Electron capture from hydrogen (n = 4) into C⁵⁺ (n = 17)

An electron in ℝ³ has H = −½Δ − 6/r_A − 1/r_B in atomic units, with A and B fixed R apart. In ξ = (r_A+r_B)/R and η = (r_B−r_A)/R, the level 18wδ of CH⁶⁺ has axial angular momentum m = 2, no node in ξ and 15 nodes in η, and 19xδ has one more in η (the names are those of the united atom). How close do their energies E come for 130 ≤ R ≤ 180?

Bounds are rounded outwards (lower ones down, upper ones up). Percentages and the tables' bounds on the gap come from the printed numbers.

A's n = 17 parabolic state with n₁ = 0, n₂ = 14 has E ≈ −0.06228 − 1/R − 119/(2R²) − 3564/R³, and B's n = 4 state with n₂ = 1 has E ≈ −1/32 − 6/R − 36/R² + 432/R³. To order 1/R these uncertified curves meet at 5/(287/9248) = 161, and with all their terms at 150. Their combinations have 14 + 1 = 15 or 16 nodes in η.

With E = −2p²/R², 2r_Ar_B(H−E) is the sum of X = −∂(ξ²−1)∂ + 4/(ξ²−1) + p²(ξ²−1) − 7Rξ on ξ > 1 and Y = −∂(1−η²)∂ + 4/(1−η²) + p²(1−η²) − 5Rη on |η| < 1. Both levels use X's lowest eigenvalue α, with Y's 16th or 17th β. Those never coincide, so 18wδ and 19xδ can't cross. As α + β grows with p and vanishes at a level, the level is above a trial energy exactly when α + β > 0 there. On Laguerre and Legendre series, X and Y are diagonal plus a sum of squares. Dropping the squares beyond a cut gives exact floors under α and β, and zeroing the coefficients beyond it gives ceilings.
At R = 147.1 and p = 28.29, 18wδ has α ≤ −920.95 and β ≤ 920.73, so α + β ≤ −0.22, and 19xδ has α ≥ −921.0 and β ≥ 921.3, so α + β ≥ 0.3. In Y, 800.3(1−η²) − 735.5η crests at η = −0.46 with the value 969.3, 48.6 above 18wδ's β ≈ 920.7, so the electron has to tunnel from B to A.

At 147.1, cuts at N Laguerre and L Legendre terms give:
N | L | 18wδ | 19xδ | apart by at least | time
3 | 35 | [−0.0966, −0.0739] | [−0.0896, −0.0710] | overlap | 40 ms
4 | 38 | [−0.0828, −0.0739] | [−0.0754, −0.0729] | overlap | 40 ms
4 | 41 | [−0.07449, −0.07397] | [−0.07399, −0.07381] | overlap | 50 ms
4 | 45 | [−0.074028, −0.074004] | [−0.073936, −0.073910] | 0.000068 | 50 ms
5 | 45 | [−0.0740085, −0.0740046] | [−0.0739148, −0.0739111] | 0.0000898 | 50 ms
5 | 49 | [−0.0740057, −0.0740053] | [−0.0739122, −0.0739118] | 0.0000931 | 50 ms

From 130 to 180 the two trade places. The last column has each one's probability (uncertified) of being on B's side of the crest in Y's potential.
R | 18wδ | 19xδ | gap ≤ | on B
130 | [−0.0801, −0.0800] | [−0.0773, −0.0772] | 0.0029 | 0.97, 0.08
146 | [−0.07432, −0.07431] | [−0.07411, −0.07410] | 0.00022 | 0.92, 0.08
146.7 | [−0.07411, −0.07410] | [−0.07400, −0.07399] | 0.00012 | 0.76, 0.24
147.1 | [−0.07400539, −0.07400538] | [−0.07391184, −0.07391183] | 9.36×10⁻⁵ | 0.48, 0.52
147.5 | [−0.07393, −0.07392] | [−0.07382, −0.07381] | 0.00012 | 0.19, 0.81
148 | [−0.07385, −0.07384] | [−0.07368, −0.07367] | 0.00018 | 0.06, 0.94
180 | [−0.0707, −0.0706] | [−0.0658, −0.0657] | 0.0050 | <0.01, >0.99

A table says nothing between its rows, but the product RE falls as R grows, by the virial theorem. So on a stretch [x, y] the gap is at least (y × 19xδ's floor at y − x × 18wδ's ceiling at x)/y. For instance,
on [169, 180], (169×0.0715 − 180×0.0658)/180 ≥ 0.00133;
on [161.1, 169], (161.1×0.0722 − 169×0.0682)/169 ≥ 0.000624;
on [156.1, 161.1], (156.1×0.0727 − 161.1×0.0701)/161.1 ≥ 0.000343;
on [147.21, 147.33], (147.21×0.07398 − 147.33×0.073857)/147.33 ≥ 6.27×10⁻⁵;
on [147.09, 147.21], (147.09×0.074007 − 147.21×0.073887)/147.21 ≥ 5.96×10⁻⁵;
on [146.97, 147.09], (146.97×0.074036 − 147.09×0.073915)/147.09 ≥ 6.05×10⁻⁵;
on [135.6, 140.1], (135.6×0.0778 − 140.1×0.0751)/140.1 ≥ 0.000201;
on [130, 135.6], (130×0.08 − 135.6×0.076)/135.6 ≥ 0.000696.
25 stretches prove a gap of at least 5.00×10⁻⁵, 44 stretches (4.0 s) prove 8.50×10⁻⁵, and 90 stretches (6.0 s) prove 9.20×10⁻⁵. So the least gap is in [9.20×10⁻⁵, 9.36×10⁻⁵], which fixes it to 1.7%; its top end is 0.30% of hydrogen's n = 4 binding energy.

The slopes of the two series differ by 5/R² − 47/R³ − 11989/R⁴ = 0.000191 at R = 147. With that, Landau–Zener theory (no bound) gives even odds of capture in one passage at the radial speed π(9.36×10⁻⁵)²/(2 ln 2 × 0.000191) = 0.00010.